Low levels of a Coulomb-plus-square-root potential for charmonium, bounded by tangent power laws

In the continuum in three dimensions, H = −0.625∇² + V(r), in GeV and GeV⁻¹, for two quarks of mass 1.6, with V(r) = −0.2/r + 0.7√r. A level (n,ℓ) has n radial nodes and angular momentum ℓ. Bound (0,0), (0,1), (1,0), (0,2), (0,3), (1,2), (2,1), (1,3) and (3,0), with errors relative to each level's kinetic energy.

Bounds are rounded outwards (lower ones down, upper ones up). Errors and gaps come from the printed numbers.

Here V′ = 0.2/r² + 0.35/√r is positive, and V″ = −0.4/r³ − 0.175/r^(3/2). If V is a convex function of h(r), each tangent c + a h lies below V and bounds every level from below, by min–max. Concavity gives upper bounds. Any contact radius t is valid. The tables round the best t, and give the tangent's a and c, the level in the potential a h, and the bound that results. Errors are measured from the middle of the node count's intervals, in the last table.

For h = −1/r, rV″ + 2V′ = 0.525/√r is positive, so V is convex in h. Then a = 0.2 + 0.35t^(3/2) and c = 1.05√t. The Coulomb levels give E ≥ c − 0.4a²/N², with N = n + ℓ + 1. This is best where t³V′ = 0.2t + 0.35t^(5/2) equals 1.25N².
level | N | t | a | c | level of a h | lower | error
(0,0) | 1 | 1.49 | 0.83657 | 1.2817 | −0.2799 | 1.001 | 41%
(0,1) | 2 | 2.8 | 1.8399 | 1.7570 | −0.3385 | 1.418 | 25%
(1,0) | 2 | 2.8 | 1.8399 | 1.7570 | −0.3385 | 1.418 | 66%
(0,2) | 3 | 3.9 | 2.896 | 2.0736 | −0.3727 | 1.700 | 18%
(0,3) | 4 | 4.9 | 3.9963 | 2.3243 | −0.3993 | 1.925 | 13%
(1,2) | 4 | 4.9 | 3.9963 | 2.3243 | −0.3993 | 1.925 | 38%
(2,1) | 4 | 4.9 | 3.9963 | 2.3243 | −0.3993 | 1.925 | 60%
(1,3) | 5 | 5.9 | 5.216 | 2.5504 | −0.4353 | 2.115 | 31%
(3,0) | 4 | 4.9 | 3.9963 | 2.3243 | −0.3993 | 1.925 | 80%

For h = r², rV″ − V′ = −0.6/r² − 0.525/√r is negative, so V is concave in h. Then a = 0.1/t³ + 0.175/t^(3/2) and c = 0.525√t − 0.3/t. The oscillator gives E ≤ c + M√(0.625a), with M = 4n + 2ℓ + 3. This is best where t³V′ = 0.2t + 0.35t^(5/2) equals 0.3125M².
level | M | t | a | c | level of a h | upper | error
(0,0) | 3 | 2.2 | 0.06302 | 0.6423 | 0.5954 | 1.238 | 37%
(0,1) | 5 | 3.3 | 0.03197 | 0.8628 | 0.7068 | 1.570 | 19%
(1,0) | 7 | 4.4 | 0.020135 | 1.0331 | 0.7853 | 1.819 | 39%
(0,2) | 7 | 4.4 | 0.020135 | 1.0331 | 0.7853 | 1.819 | 13%
(0,3) | 9 | 5.4 | 0.014581 | 1.1644 | 0.8592 | 2.024 | 10%
(1,2) | 11 | 6.4 | 0.01119 | 1.2813 | 0.9199 | 2.202 | 24%
(2,1) | 13 | 7.4 | 0.0089402 | 1.3876 | 0.9718 | 2.360 | 33%
(1,3) | 13 | 7.4 | 0.0089402 | 1.3876 | 0.9718 | 2.360 | 20%
(3,0) | 15 | 8.3 | 0.0074934 | 1.4764 | 1.0265 | 2.503 | 38%

For h = √r, rV″ + V′/2 = −0.3/r² is negative, so V is concave in h. Then a = 0.4/t^(3/2) + 0.7 and c = −0.6/t. By scaling, E ≤ c + 0.625ε(1.6a)^(4/5), where ε is a node-count bound for −∇² + √r.
level | ε | t | a | c | level of a h | upper | error
(0,0) | 1.8334 | 1.9 | 0.85273 | −0.3158 | 1.4692 | 1.154 | 9.2%
(0,1) | 2.3005 | 3.1 | 0.773285 | −0.19355 | 1.70479 | 1.5113 | 2.3%
(1,0) | 2.5507 | 3.9 | 0.75194 | −0.1538 | 1.8483 | 1.695 | 6.8%
(0,2) | 2.6576 | 4.2 | 0.746471 | −0.14286 | 1.91459 | 1.7718 | 1.0%
(0,3) | 2.9545 | 5.2 | 0.733733 | −0.11538 | 2.09938 | 1.9840 | 0.56%
(1,2) | 3.1204 | 5.9 | 0.7279114 | −0.10169 | 2.20318 | 2.1015 | 1.6%
(2,1) | 3.2859 | 6.5 | 0.72414 | −0.0923 | 2.3104 | 2.219 | 2.7%
(1,3) | 3.3576 | 6.8 | 0.722558 | −0.08824 | 2.35669 | 2.2685 | 0.98%
(3,0) | 3.4522 | 7.2 | 0.72070 | −0.0833 | 2.4181 | 2.335 | 3.9%

A validated node count gives the true levels. They are shown with the gap between the best bounds above, the uncertified kinetic energy and mean radius, and the local power 1 + rV″/V′ there:
level | E between | envelope gap | ⟨T⟩ | ⟨r⟩ | power
(0,0) | 1.1257 and 1.1258 | 50% | 0.307 | 1.98 | 0.24
(0,1) | 1.50322 and 1.50323 | 27% | 0.344 | 3.20 | 0.36
(1,0) | 1.6689 and 1.6690 | 73% | 0.381 | 4.07 | 0.40
(0,2) | 1.76782 and 1.76783 | 19% | 0.384 | 4.30 | 0.41
(0,3) | 1.98163 and 1.98164 | 14% | 0.421 | 5.33 | 0.43
(1,2) | 2.09458 and 2.09459 | 40% | 0.444 | 6.11 | 0.45
(2,1) | 2.2063 and 2.2064 | 63% | 0.467 | 6.88 | 0.45
(1,3) | 2.26387 and 2.26388 | 32% | 0.473 | 7.05 | 0.46
(3,0) | 2.3156 and 2.3157 | 84% | 0.491 | 7.64 | 0.46

Of the eight steps between these levels in order of energy, the envelopes prove (0,0) < (0,1), (1,0) < (0,2) and (0,2) < (0,3). Convexity in −1/r itself (Baumgartner–Grosse–Martin) puts (1,0) above (0,1), (1,2) above (0,3), (2,1) above (1,2) and (3,0) above (2,1), in fact by 0.17, 0.11, 0.11 and 0.11. Concavity in r² puts (1,0) below (0,2) and (2,1) below (1,3), in fact by 0.099 and 0.058.